Ground-state positivity for a compass model in a field on an open chain of three sites

Each site has a spin ½ with Pauli matrices X, Y, Z, and a string is a product of these. Without a trial state, bound ⟨O⟩ from below in every ground state, for
  (a) H = Z₁Z₂ + X₂X₃ − 2Z₁ − 2Z₂ − Z₃
    O = Z₃
  (b) H = −4X₁X₂ − 4Z₂Z₃ − 2Y₁ − Y₂ − 2Y₃
    O = Z₂Z₃

Lower bounds are rounded down. Percentages come from the rounded numbers as printed.

(a) No operator A can lower a ground state's energy E₀, so ⟨A†[H, A]⟩ = ⟨A†(H − E₀)A⟩ ≥ 0. Write Re for the Hermitian part. Squares have nonnegative means in any state. Take
  A₁ = 3Y₃ − 4iX₃
    [H, A₁] = 6iX₂Z₃ + 6iX₃ − 8Y₃
    Re(A₁†[H, A₁]) = −48 − 18X₂X₃ + 50Z₃
  A₂ = 2 + 3X₂X₃ + 2iX₂Y₃
    A₂†A₂ = 17 + 12X₂X₃ − 12Z₃
Let W = 2Re(A₁†[H, A₁]) + 3A₂†A₂, and compare it with O term by term:
operator | coefficient in W | in 64·O
Z₃ | 2·50 + 3·(−12) = 64 | 64
X₂X₃ | 2·(−18) + 3·12 = 0 | 0
1 | 2·(−48) + 3·17 = −45 | 0
So 64·O = W + 45. As ⟨W⟩ ≥ 0, ⟨O⟩ ≥ 45/64 ≥ 0.7031.

Numerically (uncertified) the mean is 0.894, of which the bound proves 79%.

(b) A commutator with H has mean 0 in any eigenstate. Take
  A₁ = 2Y₃ − iZ₂X₃
    [H, A₁] = 8X₁Y₂X₃ + 16iZ₂X₃ − 8Y₃ − 2X₂X₃ + 4Z₂Z₃
    Re(A₁†[H, A₁]) = −32 + 8X₁X₂ + 40Z₂Z₃ + 2Y₂ + 4Y₃
  A₂ = 4Z₂Z₃ − X₁X₂ − 2Y₃ − 4iX₁Y₂Z₃ + iX₂Z₃
    A₂†A₂ = 38 − 32X₁X₂ − 8Y₂ + 4X₁X₂Y₃ − 8Z₂Z₃ − 16X₁Y₂X₃ + 4X₂X₃
  i[H, Z₂X₃]/2 = −4X₁Y₂X₃ + 4Y₃ + X₂X₃ − 2Z₂Z₃, whose mean is 0
Let W = 4Re(A₁†[H, A₁]) + A₂†A₂ − 4(i[H, Z₂X₃]/2):
operator | in W | in 160·O
Z₂Z₃ | 4·40 − 8 − 4·(−2) = 160 | 160
X₁X₂ | 4·8 − 32 = 0 | 0
Y₂ | 4·2 − 8 = 0 | 0
Y₃ | 4·4 − 4·4 = 0 | 0
X₁X₂Y₃ | 4 | 0
X₁Y₂X₃ | −16 − 4·(−4) = 0 | 0
X₂X₃ | 4 − 4 = 0 | 0
1 | 4·(−32) + 38 = −90 | 0
So 160·O = W + 90 − 4X₁X₂Y₃. As ⟨W⟩ ≥ 0 and no string's mean exceeds 1 in size, ⟨O⟩ ≥ (90 − 4)/160 = 0.5375.

Numerically the mean is 0.625, of which the bound proves 86%.